How a potential on C2 polarizes the rest of acrylic acid

Acrylic acid, C₃H₄O₂, has the SMILES C=CC(=O)O, whose order numbers its heavy atoms. It is held planar, with these (y, z) in Å: C1 (0.29, −1.56), C2 (−0.46, −0.46), C3 (0.17, 0.88), O4 (1.36, 1.12), O5 (−0.77, 1.86), H on C1 (−0.14, −2.56), H on C1 (1.38, −1.49), H on O5 (−0.28, 2.71). The other hydrogens lie on the outer bisectors, with C–H = 1.09 Å. Ĥ is the Coulomb Hamiltonian of 6 π electrons (32 more are frozen) in 5 orbitals: π₁² π₂² π₃² of Hartree–Fock (RHF) in cc-pVDZ, and the 2 virtual π combinations closest to the STO-3G space. Its rounded integrals define a finite-basis problem, not the continuum one. Energies are in Eh, with totals counted from E(RHF) = −265.678 Eh. The Fock levels are π₁ −0.625 (48% on O5), π₂ −0.483 (44% each on O4 and O5), π₃ −0.398 (47% on C2), π₄ 0.185 (37% on C1) and π₅ 0.362. Percentages are uncertified weights of orbitals on atoms and, below, of vectors in excitations i → a of the RHF determinant (only the largest are listed).

ψ is the lowest of 50 ¹A′ states (in Cs), with energy E₀. Let O_b be the number of π electrons on atom b, in Löwdin-orthogonalized projections of the valence STO-3G functions. Adding −εO_a to Ĥ, where a is C2, changes ⟨O_b⟩ by εR_b to first order. Bound R_b, first when b is O4. Bounds are rounded outwards. Widths are taken from the printed bounds; other table entries, intermediate steps and diagnostics use unrounded values.

As an exception, the self-response's ratio to the uncoupled one comes from the printed numbers. Its range is rounded outwards.

R_b = 2⟨f|K⁻¹|g⟩, where K = Ĥ − E₀, and f and g are the parts of O_aψ and O_bψ orthogonal to ψ. An untimed diagonalization, then verified, supplies ψ and the gap in K ⪰ Δ for each symmetry in which f has a part:
symmetry | states | lowest state | Δ | f consists of | ‖f‖ | ‖g‖ | ⟨f, g⟩
¹A′ | 49 | 44% π₃ → π₄ | 0.386 | 61% π₃ → π₅ and 23% π₃ → π₄ | 0.5822 | 0.5577 | 0.0048

For any x and y, with residuals r = f − Kx and s = g − Ky, J = ⟨f, y⟩ + ⟨x, s⟩ is off by ⟨r|K⁻¹|s⟩. As ‖2K⁻¹ − 1/Δ‖ ≤ 1/Δ, R_b lies in 2J + (⟨r, s⟩ ± ‖r‖‖s‖)/Δ (Barnsley–Robinson). With x = y = 0 this is (0.004798 ± 0.5822×0.5577)/0.386 ≈ [−0.83, 0.86]. Taking x = f/ω, with f's mean excitation energy ω = 0.544, and y likewise, gives 0.0456 + (0.006590 ± 0.09412×0.1571)/0.386 ≈ [0.024, 0.102]. Later rows make J stationary in larger spaces: the span of O_cψ over all atoms c, or excitations of the determinant. Widths are relative to the uncertified R_b = 0.0733.
x and y | dimension | ms | 2J | centre shift | ± | R_b | relative width | R_a
x = y = 0 | 0 | 0.5 | 0 | 0.012 | 0.841 | [−0.83, 0.86] | 2310% | [0.00, 1.76]
x ∝ f, y ∝ g | 1 | 0.5 | 0.0456 | 0.0171 | 0.0383 | [0.024, 0.102] | 106% | [1.247, 1.294]
span of all O_cψ | 4 | 1 | 0.0688 | 0.0032 | 0.018 | [0.054, 0.090] | 49% | [1.271, 1.288]
singles | 6 | 0.8 | 0.078 | −0.021 | 0.242 | [−0.19, 0.30] | 668% | [1.17, 1.52]
up to doubles | 27 | 0.8 | 0.08 | −0.012 | 0.147 | [−0.08, 0.22] | 409% | [1.20, 1.50]
up to triples | 43 | 0.9 | 0.073 | 0.00064 | 0.00162 | [0.0720, 0.0753] | 4.5% | [1.28061, 1.28085]

2J is no bound off the diagonal: it is too high in the row 'singles' and too low in 'x ∝ f, y ∝ g'. The 4 vectors made from the correlated ψ give an interval 8.3 times narrower than the 27 excitations of the determinant.

For all atoms, beside the uncertified sum over uncoupled RHF orbitals:
b | bonds from C2 | ⟨f, g⟩ | uncoupled | x ∝ f, y ∝ g | span of all O_cψ | up to triples | first of all the trial spaces to fix the sign
C2 | 0 | 0.3390 | 1.401 | [1.247, 1.294] | [1.271, 1.288] | [1.28061, 1.28085] | x ∝ f, y ∝ g
C1 | 1 | −0.2992 | −1.362 | [−1.222, −1.168] | [−1.215, −1.196] | [−1.20682, −1.20629] | x ∝ f, y ∝ g
C3 | 1 | −0.0435 | −0.049 | [−0.171, −0.106] | [−0.161, −0.126] | [−0.1465, −0.1438] | x ∝ f, y ∝ g
O4 | 2 | 0.0048 | 0.008 | [0.024, 0.102] | [0.054, 0.090] | [0.0720, 0.0753] | x ∝ f, y ∝ g
O5 | 2 | −0.0011 | 0.003 | [−0.022, 0.017] | [−0.012, 0.007] | [−0.0037, −0.0017] | up to triples

Alternation of the sign with the number of bonds provably fails at O5. The uncoupled estimate has the wrong sign at O5. By the best bounds on R_a, the self-response is 0.91 to 0.92 times the uncoupled one.